Closing an energy window from both sides: one N=O bond and one lone pair of peroxynitrous acid with its O1–O2–N–O4 dihedral at 60°

Peroxynitrous acid (HNO₃, SMILES OON=O, with its heavy atoms numbered from the left), turned about its O2–N bond so that the dihedral O1–O2–N–O4 is 60° (from 0°). Bond lengths in Å: N–O4 1.18. We keep 6 electrons in 5 atom-centred combinations of RHF/6-31G orbitals, and freeze the other 26. They are 1 = sp(N→O4), 2 = sp(O4→N), 3 = p(N), 4 = p(O4), 5 = p′(O4).

H = Σ h_pq E_pq + ½ Σ (pq|rs)(E_pq E_rs − δ_qr E_ps), where E_pq = a_p†a_q + b_p†b_q, and a and b annihilate up and down electrons. Our bounds are for this finite model, defined by these rounded integrals, with h_pq = h_qp, (pq|rs) = (qp|rs) = (rs|pq) and all others zero. Repulsion integrals under 2 were replaced by their mean field. All energies are in millihartree.
h11 = −3502, h22 = −4363, h33 = −2794, h44 = −3724, h55 = −3736, h12 = −797, h13 = −35, h14 = 11, h15 = −10, h23 = 16, h24 = 17, h25 = −38, h34 = −179, h35 = 4, h45 = 13
(11|11) = 982, (11|22) = 626, (11|33) = 735, (11|44) = 474, (11|55) = 480, (22|22) = 1080, (22|33) = 453, (22|44) = 797, (22|55) = 795, (33|33) = 732, (33|44) = 378, (33|55) = 375, (44|44) = 787, (44|55) = 704, (55|55) = 775
(12|12) = 18, (13|13) = 81, (14|14) = 4, (15|15) = 8, (23|23) = 3, (24|24) = 76, (25|25) = 77, (34|34) = 5, (35|35) = 2, (45|45) = 39
(11|12) = 42, (11|13) = 3, (11|15) = 5, (11|23) = −2, (11|25) = 3, (11|45) = −2, (22|12) = 24, (22|13) = 2, (22|14) = −4, (22|23) = −7, (22|25) = 12, (22|34) = 2, (22|45) = −4, (33|12) = 13, (33|13) = 8, (33|15) = 5, (33|25) = 2, (33|34) = −9, (44|14) = −4, (44|23) = −5, (44|24) = −3, (44|25) = 8, (44|34) = −3, (44|45) = −4, (55|12) = 2, (55|13) = 2, (55|14) = −3, (55|23) = −5, (55|25) = 12, (55|34) = −2, (55|45) = −4
(12|34) = 6, (13|14) = 8, (13|23) = 6, (13|24) = 20, (13|35) = −2, (14|23) = 3, (14|24) = 5, (15|25) = 8, (23|24) = 6, (25|45) = −2

We want a narrow window on the energy E of the lowest singlet. Is the lower bound or the trial state more at fault? The variational 2-RDM (two-electron reduced density matrix) lower bound, or bootstrap, is a semidefinite program. Its unknowns are the one- and two-body moments (expectation values), and it minimizes ⟨H⟩ under conditions that the true state meets. The moments that it finds, the minimizer, need not be those of any state. They can be taken real, and averaged over spin rotations. We start with the sum rules ⟨N⟩ = 6, ⟨E_pq N⟩ = 6⟨E_pq⟩ and ⟨S²⟩ = 0, and with ⟨O†O⟩ ≥ 0 for every O that removes two electrons (the P condition), adds two (Q) or moves one (G). At each step we try further conditions, going on to larger ones, up to a limit, if none gains much. We shortlist them by their results, and from that list keep the cheapest that gains at least half as much as the best. We then try some larger trial states, and take the smallest that would gain more than that condition did. As if full CI were out of reach, we allow at most 42 coefficients.

For orbital 1, say, n1 = E11, m1 = 2 − n1, q1 = n1 − 1, S1 is its spin, and z1 and s1 project on zero and single occupation. A configuration lists the number of electrons in each orbital. The upper bound comes from a cheap configuration-interaction (CI) trial state, here CI with a fixed number of electrons in each group of orbitals (2 in {1,2}, 2 in {3,4}, 2 in {5}), at −14712.152. Its main configurations, with their weights rounded down, are 11112 36.6%, 02112 17.8%, 11022 14.4%, 20112 10.9%, 20022 7.2%, 11202 4.3%. We pair the orbitals whose charges are most anticorrelated in the minimizer, and later add configurations in order of their gains in perturbation theory. Numbers are computed in floating point unless they are called proved. Proved bounds are rounded outwards. Unproved energies and gains can be off by 1 in their last digit, as we round them so that they add up. Working uses the printed numbers, an expectation value given without working uses the unrounded moments, and a 0 may be a small number rounded.

Step 1. P, Q and G give −14717.566, which leaves a gap of 5.414. We show a few of the moments, rounded, in units of 10⁻⁴. We mostly pick ones that differ a lot from the trial state's, or that a test below depends on.
moment | meaning | trial state | minimizer
m5 | holes in p′(O4) | 0 | 24
z5 | p′(O4) empty | 0 | 9
S1·S4 | spin correlation of sp(N→O4) and p(O4) | −202 | −227
S2·S3 | spin correlation of sp(O4→N) and p(N) | −202 | −228
S3·S5 | spin correlation of p(N) and p′(O4) | 0 | −9
E31 | an electron from sp(N→O4) to p(N) | 0 | 433
E25² | a pair from p′(O4) to sp(O4→N) | 0 | −211
Against the trial state, the minimizer changes the terms of H that move no electrons by −4.48. Among the others, it saves most on moving an electron from sp(N→O4) to p(N) (−2.16), then a pair from p′(O4) to sp(O4→N) (−1.63), then an electron from sp(O4→N) to p(O4) (−1.47).

Erdahl's T1 condition is ⟨O†O + OO†⟩ ≥ 0 for any sum O of products of three annihilators. The three-body terms cancel. T2 is like T1, but for products of a creator followed by two annihilators. The negative eigenvalues of the whole T1 matrix, over spin orbitals, add up to −148 in those units, with most weight on products of the orbitals 233 (19%), 144 (13%), 112 (6%) and 123 (6%). Those of T2 add up to −1054, led by 4†23 (8%), 3†14 (7%), 3†34 (3%) and 4†34 (3%).

To find the numbered tests, we scan thousands of simple inequalities at the minimizer, and pick a few that it breaks, favouring short ones with a large estimated gain.

(1) An odd number of electrons in p(N) leaves a net spin. With Y = q3 and T = S3 + 2 S5, Y + 2Tz is odd, so its square is at least 1, and averaging over rotations gives 3Y² + 4T² ≥ 3.
⟨Y²⟩ = ⟨1 − s3⟩ = 10000 − 6590 = 3410
⟨T²⟩ = ⟨¾ s3 + 3 s5 + 4 S3·S5⟩ = ¾(6590) + 3(7) + 4(−9) = 4927.5
⟨3Y² + 4T² − 3⟩ = 3(3410) + 4(4927.5) − 30000 = −60, which is impossible. The trial state gives 0.

(2) The spin of p′(O4) can't pair fully with p(N) and p(O4) at once. They have spin j ≤ 1, and its product with a spin ½ is at least −(j + 1)/2. So S5·(S3 + S4) ≥ −s5.
⟨s5 + S3·S5 + S4·S5⟩ = 7 + (−9) + (−1) = −3, which is impossible. The trial state gives 0.

T2′ extends T2 by letting each of its two squares add its own single annihilators, on any of the same orbitals, to O. Braces limit O to some orbitals. Three sets in braces give the orbitals for each of O's three factors. We can ask that a few orbitals have a positive reduced density matrix, with only the electron numbers and spins that the other orbitals can complete. Its higher moments are new unknowns, shared with any other condition on those orbitals.
A condition's cost is its number of Lagrange multipliers: one for an equation or inequality, and r(r + 1)/2 for each spin block with r rows, which makes 1000 for P, Q and G. Its least eigenvalue is that of its matrix at the current minimizer, in the moments' units, with a row for each distinct product of operators. Its gain is the rise in the bound when we add it and solve again. A density matrix has a row for each allowed state. Higher moments are chosen to make the least eigenvalue as large as possible, even where kept conditions share them.
To search for good orbitals for a type of condition, we estimate the gains of many choices, solve with up to three of the most promising, and list the best. Other candidates may just take the orbitals of a numbered test. In all we solve with 25 conditions, and list 9. From a long list like this one we also drop some at random, but never the best of all.
condition | cost | least eigenvalue | gain
(2) alone | 1 | – | 0.033
(1) alone | 1 | – | 0.054
(1) for every choice of orbitals | 20 | – | 0.054
(2) for every choice of orbitals | 30 | – | 0.033
T1 on {1,2,5} | 37 | −0.86 | 0.003
T2 on {4}†{1,3}{1,2,4} | 81 | −8.3 | 0.387
density matrix of {1,2,3} | 91 | −1.2 | 0.832
T2′ on {1,2}†{3,4}{3,4} | 139 | −16 | 0.152
T1 on {1,2,3,4} | 220 | −22 | 0.695
We keep the density matrix of {1,2,3}, and the gap falls to 4.582.

We can also lower the upper bound. The trial state has 10 coefficients, one for each spin-adapted configuration, and we try some with more.
trial state | coefficients | fall in energy
the same CI with 22002, 22110 and 00222 added | 13 | 0.851
the same CI with 22002, 22110, 00222, 01122, 10122, 22020, 21012 and 12012 added | 18 | 2.248
CI with at most two singly occupied orbitals | 40 | −390.559
We move to the same CI with 22002, 22110 and 00222 added, at −14713.003, and the gap falls to 3.731.

Step 2.
moment | meaning | trial state | minimizer
m5 | holes in p′(O4) | 2 | 19
S1·S3 | spin correlation of sp(N→O4) and p(N) | 189 | 180
S2·S4 | spin correlation of sp(O4→N) and p(O4) | 189 | 180
E31 | an electron from sp(N→O4) to p(N) | 0 | 432
E42 | an electron from sp(O4→N) to p(O4) | 0 | −433

The negative eigenvalues of T1 add up to −121, led by 233 (17%), 144 (13%), 344 (10%) and 334 (10%). Those of T2 add up to −794, led by 4†23 (8%), 3†14 (7%), 1†34 (5%) and 4†12 (4%).

Doublet or quartet limits O to that spin.
We solve with 14 conditions, and list 8.
condition | cost | least eigenvalue | gain
quartet T2 on {4}†{1,2,4}{2,3,4,5} | 45 | −8.2 | 0.363
T2 on {4}†{1,2}{3,4,5} | 99 | −8.2 | 0.316
T2′ on {4}†{1,3}{1,2,4} | 205 | −8.0 | 0.284
T1 on {1,2,3,4} | 220 | −17 | 0.359
density matrices of {1,2,4}, {1,3,4}, {2,3,4} and {2,4,5} | 364 | −1.9 | 1.118
all of T1 | 875 | −19 | 0.761
T2′ on {1,2,3,4}†{1,3}{1,2,3,4} | 1806 | −30 | 0.992
T2 on {1,2,3,4}†{1,2,4}{1,3,4} | 1896 | −20 | 0.752
We keep the density matrices of {1,2,4}, {1,3,4}, {2,3,4} and {2,4,5}, and the gap falls to 2.613.

trial state | coefficients | fall in energy
the same CI with 22020, 01122 and 10122 added | 16 | 0.872
the same CI with 22020, 01122, 10122, 12012, 21012, 01212, 12102 and 10212 added | 21 | 1.948
We move to the same CI with 22020, 01122, 10122, 12012, 21012, 01212, 12102 and 10212 added, at −14714.951, and the gap falls to 0.665.

Step 3.
moment | meaning | trial state | minimizer
m5 | holes in p′(O4) | 6 | 18
q4m5 | excess electrons in p(O4) times holes in p′(O4) | 3 | 14
S3·S5 | spin correlation of p(N) and p′(O4) | 0 | −4
E42 | an electron from sp(O4→N) to p(O4) | −367 | −433
E45² | a pair from p′(O4) to p(O4) | 3 | −87
Against the trial state, the minimizer changes the terms of H that move no electrons by +0.03. Among the others, it saves most on moving a pair from p′(O4) to p(O4) (−0.35), then an electron from sp(O4→N) to p(O4) (−0.24), then an electron from sp(N→O4) to p(N) (−0.19).

The negative eigenvalues of T1 add up to −22, led by 233 (14%), 134 (11%), 144 (9%) and 123 (9%). Those of T2 add up to −135, led by 4†23 (8%), 2†14 (6%), 1†23 (6%) and 3†14 (5%).

We solve with 11 conditions, and list 7.
condition | cost | least eigenvalue | gain
quartet T2 on {1,2,3,4} | 300 | −3.0 | 0.039
all of T1 | 875 | −3.3 | 0.057
quartet T2 | 1275 | −3.2 | 0.063
T2′ on {1,2,3,4}†{1,3}{1,2,3,4} | 1806 | −3.0 | 0.043
T2 on {1,2,3,4}†{1,2,4}{1,2,3,4} | 2130 | −3.5 | 0.039
T2′ on {1,2,3,4} | 2928 | −4.5 | 0.050
all of T2′ | 10455 | −6.9 | 0.130
We keep all of T2′, and the gap falls to 0.535.

trial state | coefficients | fall in energy
the same CI with 21102, 11220 and 22200 added | 24 | 0.278
the same CI with 21102, 11220, 22200, 02220, 12021, 21111, 20220 and 11121 added | 31 | 0.434
We move to the same CI with 21102, 11220 and 22200 added, at −14715.229, and the gap falls to 0.257.

We stop here, as the gap is under 0.3.

These three additions cost 10910. Leaving out each addition in turn would lose 0.006, 0.001 and 0.130. For comparison, with the last trial state, P, Q and G would leave 0.959 with all of T1 at a cost of 875, or 0.267 with all of T2′ at a cost of 10455.

For the conditions that we kept, the Lagrange multipliers write H as a constant plus terms with nonnegative expectation values (a sum-of-squares certificate, too long to print). Rounding them and the trial state, checking in exact arithmetic and rounding the result outwards proves −14715.486 ≤ E ≤ −14715.229.
Evaluating the certificate in the trial state shows where the remaining gap is, rounded so as to add up: 0.046 in Q, 0.006 in the density matrix of {1,2,3} and 0.205 in all of T2′. The other conditions have under 0.001 each. Full CI, which is affordable here, gives −14715.478, so 0.249 of the gap is the trial state's own error.